A spin-8 Bose gas with collision energies 0, 0, 1, 1, 3, 4, 7, 8, 9: bounds for all particle numbers

N bosons of spin f = 8 share one spatial mode, so each has 17 states. With n_F the number of pairs of total spin F = 0, 2, 4, 6, 8, 10, 12, 14, 16,
H = n₄ + n₆ + 3 n₈ + 4 n₁₀ + 7 n₁₂ + 8 n₁₄ + 9 n₁₆.
Bound the ground-state energy E_N for every N, and the energy per pair e = lim 2E_N/N².

Bounds are rounded outwards (lower ones down, upper ones up), and the certificate's constant and x_F terms down. Gaps and percentages come from the printed numbers.

The energy per pair is linear in the fractions x_F of pairs with each F, and any condensate bounds it from above. In one Zeeman state the x_F are squared Clebsch–Gordan coefficients, and the energies are about 9 for |8⟩, 8.516 for |7⟩, 8.052 for |6⟩, 7.059 for |5⟩, 6.458 for |4⟩, 5.798 for |3⟩, 5.507 for |2⟩, 5.250 for |1⟩ and 5.184 for |0⟩. The lowest has x = (1/17, 24/323, 324/4199, 600/7429, 490/5681, 3528/37145, 23716/215441, 163592/1151495, 1840410/6678671). Among all superpositions of two Zeeman states, the following have the two lowest interior minima. The state √p |8⟩ + √(1 − p) |−8⟩ has at most 9 p² + 9 (1 − p)² + 1.049638 p(1 − p), which is at most 4.76241 at p = 1/2. The state √p |8⟩ + √(1 − p) |−7⟩ has at most 9 p² + (264/31) (1 − p)² + 2.227869 p(1 − p), which is at most 4.93218 at p = 0.484. A search over all 17 amplitudes finds nothing below the best of these, so e ≤ 4.76241, with x ≈ (0.0588, 0.2064, 0.1610, 0.0607, 0.0119, 0.0012, <10⁻⁴, <10⁻⁴, 0.5000).

For k = 1, …, 16, the rank-k multipole's square, N + 2 Σ R_k(F) n_F with the 6j symbol R_k(F) = 17{8 8 F; 8 8 k}, isn't negative. So G_k = Σ R_k(F) x_F ≥ −1/(N − 1), which tends to 0. Minimizing over the x_F under such conditions bounds e from below. Start from e ≥ 0 at x₀ = 1, and each time impose the violated one that gains most. Only the closest runners-up are named, and bounds come from the unrounded minima.
1. G₁ = (−72 x₀ − 69 x₂ − 62 x₄ − 51 x₆ − 36 x₈ − 17 x₁₀ + 6 x₁₂ + 33 x₁₄ + 64 x₁₆)/72 is −1 there. Imposing G₁ ≥ 0 gives e ≥ 4.54782, at x₆ = 64/115 and x₁₆ = 51/115. In its place, G₃ (which was −1.0) would give 0.80092, G₅ (which was −1.0) would give 0.53828 and G₁₅ (which was −1.0) would give 0.27777.
2. G₇ = (−511290 x₀ − 27807 x₂ + 214705 x₄ − 106035 x₆ − 79875 x₈ + 162565 x₁₀ − 159159 x₁₂ + 200265 x₁₄ + 16900 x₁₆)/511290 is −0.101 there. Imposing G₇ ≥ 0 gives e ≥ 4.66638, at x₄ ≈ 0.155, x₆ ≈ 0.387 and x₁₆ ≈ 0.458. In its place, G₉ (which was −0.12) would give 4.60365, G₁₃ (which was −0.11) would give 4.59278 and G₁₂ (which was −0.12) would give 4.59158.
3. G₁₂ ≈ x₀ − 0.4939 x₂ + 0.3465 x₄ − 0.2138 x₆ − 0.008 x₈ + 0.343 x₁₀ + 0.0961 x₁₂ + 0.0055 x₁₄ + 4×10⁻⁵ x₁₆ is −0.0290 there. Imposing G₁₂ ≥ 0 gives e ≥ 4.68662, at x₀ ≈ 0.015, x₄ ≈ 0.172, x₆ ≈ 0.350 and x₁₆ ≈ 0.463. In its place, G₉ (which was −0.079) would give 4.67103.
4. G₉ = (−17480 x₀ + 5175 x₂ + 690 x₄ − 3915 x₆ + 5084 x₈ − 5309 x₁₀ + 5110 x₁₂ + 2761 x₁₄ + 64 x₁₆)/17480 is −0.085 there. Imposing G₉ ≥ 0 gives e ≥ 4.75720, at x₀ ≈ 0.0631, x₂ ≈ 0.2213, x₄ ≈ 0.1627, x₆ ≈ 0.0477 and x₁₆ ≈ 0.5052. In its place, G₁₃ (which was −0.10) would give 4.72171.
5. G₁₄ ≈ x₀ − 0.182 x₂ − 0.2851 x₄ + 0.3483 x₆ + 0.2886 x₈ + 0.0667 x₁₀ + 0.0055 x₁₂ + 0.0001 x₁₄ + 5×10⁻⁷ x₁₆ is −0.0069 there. Imposing G₁₄ ≥ 0 gives e ≥ 4.76188, at x₀ ≈ 0.058715, x₂ ≈ 0.205635, x₄ ≈ 0.161896, x₆ ≈ 0.061651, x₈ ≈ 0.011765 and x₁₆ ≈ 0.500338. In its place, G₃ (which was −0.022) would give 4.75756.
6. G₁₁ = (−78660 x₀ + 38985 x₂ − 29325 x₄ + 25845 x₆ − 25074 x₈ + 19861 x₁₀ + 17561 x₁₂ + 1721 x₁₄ + 16 x₁₆)/78660 is −0.000547 there. Imposing G₁₁ ≥ 0 gives e ≥ 4.76228, at x₀ ≈ 0.059, x₂ ≈ 0.206, x₄ ≈ 0.161, x₆ ≈ 0.061, x₈ ≈ 0.012, x₁₀ ≈ 0.001 and x₁₆ ≈ 0.500. In its place, G₁₃ (which was −0.00077) would give 4.76228.
All 16 now hold. As Σ x_F = 1,
x₄ + x₆ + 3 x₈ + 4 x₁₀ + 7 x₁₂ + 8 x₁₄ + 9 x₁₆ ≥ 4.762282 + 4.75338 G₁ + 0.132569 G₇ + 2.1046 G₁₂ + 2.15066 G₉ + 0.915287 G₁₄ + 0.74556 G₁₁ + 0.880378 x₁₂ + 0.639421 x₁₄,
so for every N, 4.762282 N(N − 1) − 10.802056 N ≤ 2E_N ≤ 4.76241 N(N − 1). This certificate is rounded.

Unrounded, the best condensate has, for k ≤ 8, G₁ = 0, G₂ ≈ 0.70, G₃ = 0, G₄ ≈ 0.30, G₅ = 0, G₆ ≈ 0.079, G₇ = 0, G₈ ≈ 0.012. With its energy rounded up to 4.76241, the excess of 0.000128 over 4.762282 comes from the certificate's terms (multiplier times value in the unrounded state), led by 2.1046·3.51×10⁻⁵ for G₁₂ (58%) and 0.880378·5.16×10⁻⁵ for x₁₂ (35%). The other 7% is rounding and smaller terms.

Any q of the bosons have at least the q-particle ground energy, so that energy per pair also bounds e. It can be taken for the plain H, or after subtracting the best multiples of the G_k.
q | levels | e ≥, plain | e ≥, with G_k | gap | time
2 | 9 | 0.00000 | 4.76228 | 0.015% | 3 ms
3 | 41 | 2.57791 | 4.76228 | 0.015% | 0.4 s
4 | 177 | 3.12866 | 4.76230 | 0.013% | 2 s
Gaps are shares of 287/51 − 4.76241, the gain over the mean pair energy. So 4.76230 ≤ e ≤ 4.76241, with the lower bound from the row q = 4, whose own certificate isn't printed. With the energy capped at that upper bound, the linear program proves that the optimal condensate has 0.058 ≤ x₀ and a spin per boson, √(72 G₁), of at most 0.05.

At finite N, the bounds on E_N are:
N | ≥ (same certificate) | ≥ (linear program at this N) | ≤ (diagonalization) | ≤ (condensate)
4 | 6.9 | 17.2 | 18.8 | 28.6
5 | 20.6 | 32.9 | 37.7 | 47.7
6 | 39.0 | 53.1 | 56.9 | 71.5
8 | 90.1 | 107.4 | 114.0 | 133.4